Local energies of the cluster–Ising chain in a field

Each site n ∈ ℤ has a spin ½, with Pauli matrices Xₙ, Yₙ, Zₙ, and

H = Σₙ [−ZₙXₙ₊₁Zₙ₊₂ − ZₙZₙ₊₁ + Xₙ].

Bound the ground-state energy per site, e, by Barta's inequality with Jastrow functions.

Bounds are rounded outwards (lower ones down, upper ones and ⟨H⟩ up), but a fraction's decimal after ≈ is rounded to the nearest. Gaps come from the printed bounds.

Turning sites 1, 2, 3, 4, … by π about z leaves no positive off-diagonal element. The ground state is then nonnegative, so for any ψ > 0, e is an average of the local energy Hψ/ψ per site over configurations, and at least its minimum.

For ψ = 1 the local energy is −1 on the repeated pattern ↑, 1 on ↑↓ and −2 on ↑↑↓↓, and a search of all patterns finds nothing lower than −2.

For ψ = Πₙ u^((1/2) ZₙZₙ₊₂), lowering Zₙ multiplies ψ by u^(−Zₙ₋₂ − Zₙ₊₂) (with the values before the move).

pattern | local energy | at u = 4/5
↑ | −1 | −1.0000
↑↓ | 1 | 1.0000
↑↑↑↓ | −u⁻² | −1.5625
↑↑↓↓ | −2u² | −1.2800
↑↑↑↓↓↓ | −5/3 | −1.6667

Each piece of the local energy depends on at most five consecutive spins, so a configuration is a path through overlapping words, and the lowest is a cycle. The table shows a few, including the lowest from a search of them all, the pattern ↑↑↑↓↓↓, so e ≥ −5/3 ≈ −1.6667.

For ψ = Πₙ u^((1/2) ZₙZₙ₊₂) v^((1/2) ZₙZₙ₊₃), lowering Zₙ multiplies ψ by u^(−Zₙ₋₂ − Zₙ₊₂) v^(−Zₙ₋₃ − Zₙ₊₃).

pattern | local energy | at u = 5/6, v = 15/16
↑ | −1 | −1.0000
↑↓ | 1 | 1.0000
↑↑↓ | 1/3 − (4/3)v⁻² | −1.1837
↑↑↑↓ | −u⁻² | −1.4400
↑↑↑↑↓ | −0.2 − 0.8u⁻²v⁻² | −1.51072
↑↑↑↑↓↓ | −1/3 − (2/3)(v⁻² + u²v²) | −1.4988
↑↑↑↓↓↓ | −1/3 − (4/3)v² | −1.5052

With words of seven spins, the search finds no cycle below the pattern ↑↑↑↑↓, so e ≥ −1.51072.

A matrix-product state of bond dimension 32 gives e ≤ −1.435. Each row below optimizes one factor for every product of z components of its type and of even degree. The factors printed above were simplified, so a row of the same type can do better. A gap is the distance to −1.435 as a fraction of |e| ≈ 1.435.

products | factors | e ≥ | gap | some lowest patterns | ⟨H⟩ in ψ | time
pairs, distance ≤ 1 | 1 | −2 | 39% | ↑↑↓↓ | −0.99999 | 0.01 s
pairs, distance ≤ 2 | 2 | −5/3 | 16% | ↑↑↓↓, ↑↑↑↓↓↓ | −1.081 | 0.01 s
pairs, distance ≤ 3 | 3 | −1.503 | 4.7% | ↑↑↑↑↓, ↑↑↑↑↓↓, ↑↑↑↓↓↓ | −1.153 | 0.01 s
pairs, distance ≤ 4 | 4 | −1.495 | 4.2% | ↑↑↓↓, ↑↑↑↑↓, ↑↑↑↓↓ | −1.145 | 0.01 s
pairs, distance ≤ 5 | 5 | −1.491 | 3.9% | ↑↑↑↑↓↓, ↑↑↑↓↓↓, ↑↑↓↓↓↓ | −1.148 | 0.03 s
pairs, distance ≤ 6 | 6 | −1.486 | 3.6% | ↑↑↓↓, ↑↑↑↓↓↓ | not computed | 0.09 s
degree ≤ 4, distance ≤ 5 | 15 | −1.489 | 3.8% | ↑↑↓↓, ↑↑↑↑↓↓, ↑↑↑↓↓↓ | −1.068 | 0.1 s
degree ≤ 4, distance ≤ 6 | 26 | −1.463 | 2.0% | ↑↑↑↓↓↓, ↑↑↑↑↓↑↓↓↓↓↑↓, ↑↑↑↓↑↑↓↓↓↑↓↓ | not computed | 1 s

So local energies and that state give −1.463 ≤ e ≤ −1.435. The lower bound comes from the optimized factors of the row “degree ≤ 4, distance ≤ 6”, by a separate certificate that is not printed. For comparison, locally translation-invariant density matrices on six spins give e ≥ −1.489 (0.1 s), a gap of 0.054, which is 1.9 times wider than the 0.028 of local energies.